Free energy of the hard-core lattice gas on the square lattice

The infinite square lattice has a site at each integer (x,y). Bonds join sites that differ by (1,0) or (0,1). Each site holds n = 0 or 1 particles. The Boltzmann weight has a factor (1 − nᵢnⱼ) for each bond and 8^nᵢ for each site. Z sums these weights on a box of N sites with free boundaries. Bound p = lim (ln Z)/N, which is −βf per site.

Bounds are rounded outwards (lower ones down, upper ones up). Gaps and percentages come from the printed numbers, unless stated otherwise.

Label sublattices by x + y mod 2, and give the states 0, 1 independent probabilities (1, 0) on sublattice 0; (1/9, 8/9) on sublattice 1, which breaks no exclusion. By Gibbs–Bogoliubov, p is at least any state's entropy plus its mean log weight, here 0.17442 + (4/9) ln 8, so p ≥ 1.0986.

Order the sites by y, then x, and write the weight as a product of one factor W per site, which depends on that site and on a few earlier ones, its shield. Summing over the last site turns its W into a number R(shield), and so on backwards, so each site multiplies Z by between min R and max R. Moving a positive factor from some sites in one W to their translates in another leaves p unchanged, and can make R more even. Site 0 is the origin, and its shield is the first k of 1, 2, … = (−1,0), (0,−1), (1,−1), (2,−1), (3,−1), (−2,0), (4,−1), (−3,0), (5,−1), (−4,0), (6,−1), (−5,0), (7,−1), (−6,0). States that break an exclusion within the shield cannot occur, and are left out.

With nothing moved, only the sites that interact with site 0 matter.
W = (1 − n₀n₁)(1 − n₀n₂) · 8^n₀, so R(00) = 1 + 8 = 9, R(01) = R(10) = R(11) = 1.
Hence 1 ≤ e^p ≤ 9, and 0.000 ≤ p ≤ 2.198.

At k = 2, move factors from 1 to 0 and 2 to 0.
W = (1 − n₀n₁)(1 − n₀n₂) · 8^n₀ · (5/9)^(2n₀ − n₁ − n₂), so R(00) = 1 + 200/81 = 281/81, R(01) = R(10) = 9/5, R(11) = 81/25.
Hence 9/5 ≤ e^p ≤ 281/81, and 0.587 ≤ p ≤ 1.244.

At k = 3, move factors from 1 to 0; 2 to 0; 3 to 0 and 1,2 to 0,3.
With the exclusion already obeyed on 2–3, W = (1 − n₀n₁)(1 − n₀n₂) · 8^n₀ · (4/13)^(n₀ − n₁) · (5/12)^(n₀ − n₀n₃ + n₁n₂ − n₂) · (4/3)^(n₀ − n₃), so R(000) = 1 + 160/117 = 277/117, R(001) = 3/4 + 32/13 = 167/52, R(010) = 12/5, R(100) = R(110) = 13/4, R(101) = 39/16.
Hence 277/117 ≤ e^p ≤ 13/4, and 0.861 ≤ p ≤ 1.179.

Next, arbitrary moved factors are optimized for each side separately, the lower one by a local search. The upper bound is then the Markov entropy decomposition, which replaces the entropy per site by that of a site given its shield. Gaps are relative to Δ ≈ 1.10, the midpoint of the best bounds.
k | shield states | p ≥ | p ≤ | gap/Δ | time
2 | 4 | 0.873 | 1.216 | 31% | 0.08 s
3 | 6 | 0.873 | 1.115 | 22% | 0.07 s
4 | 10 | 0.961 | 1.115 | 14% | 0.07 s
5 | 16 | 0.961 | 1.115 | 14% | 0.09 s
6 | 24 | 1.001 | 1.106 | 9.5% | 0.1 s
8 | 65 | 1.031 | 1.103 | 6.5% | 0.1 s
10 | 168 | 1.031 | 1.101 | 6.4% | 0.2 s
12 | 442 | 1.034 | 1.101 | 6.1% | 0.5 s
14 | 1,155 | 1.034 | 1.100 | 6.0% | 2 s

Adding (2,−1) at k = 4 divides the gap by 1.6, while adding (3,−1) at k = 5 doesn't change it to the digits shown. No lower bound in the table beats the product state's, so the result is 1.0986 ≤ p ≤ 1.100. The Bethe approximation, 1.0993, is not excluded by the bounds. At k = 12, the upper bound is 2.198 with nothing moved, 1.216 with one-site factors, 1.110 with pairs, 1.102 with triples and 1.101 with four-site factors, as with all factors. Leaving one site that doesn't interact with site 0 out of the k = 12 shield raises the unrounded upper bound by these shares of Δ: (1,−1) 2.7%, (2,−1) 0.70%, (3,−1) 0.26%, (−2,0) 0.26%, (4,−1) 0.079%, (−3,0) 0.091%, (5,−1) 0.22%, (−4,0) 0.056%, (6,−1) under 0.001%, (−5,0) 0.025%.

The local distribution that attains the k = 14 upper bound has, uncertified, ⟨nᵢ⟩ = 0.441, against 0.444 in the product state. With the weight 8^(nᵢ) changed to w^(nᵢ), w = 80/11 gives p ≤ 1.0582 and w = 44/5 gives p ≤ 1.1422. As p is convex in ln w, with slope ⟨nᵢ⟩, chords to p ≥ 1.0986 prove 0.423 ≤ ⟨nᵢ⟩ ≤ 0.458, averaged over sites. For the entropy s = p − ⟨nᵢ⟩ ln(8) that means 0.146 ≤ s ≤ 0.221, out of ln 2 = 0.693.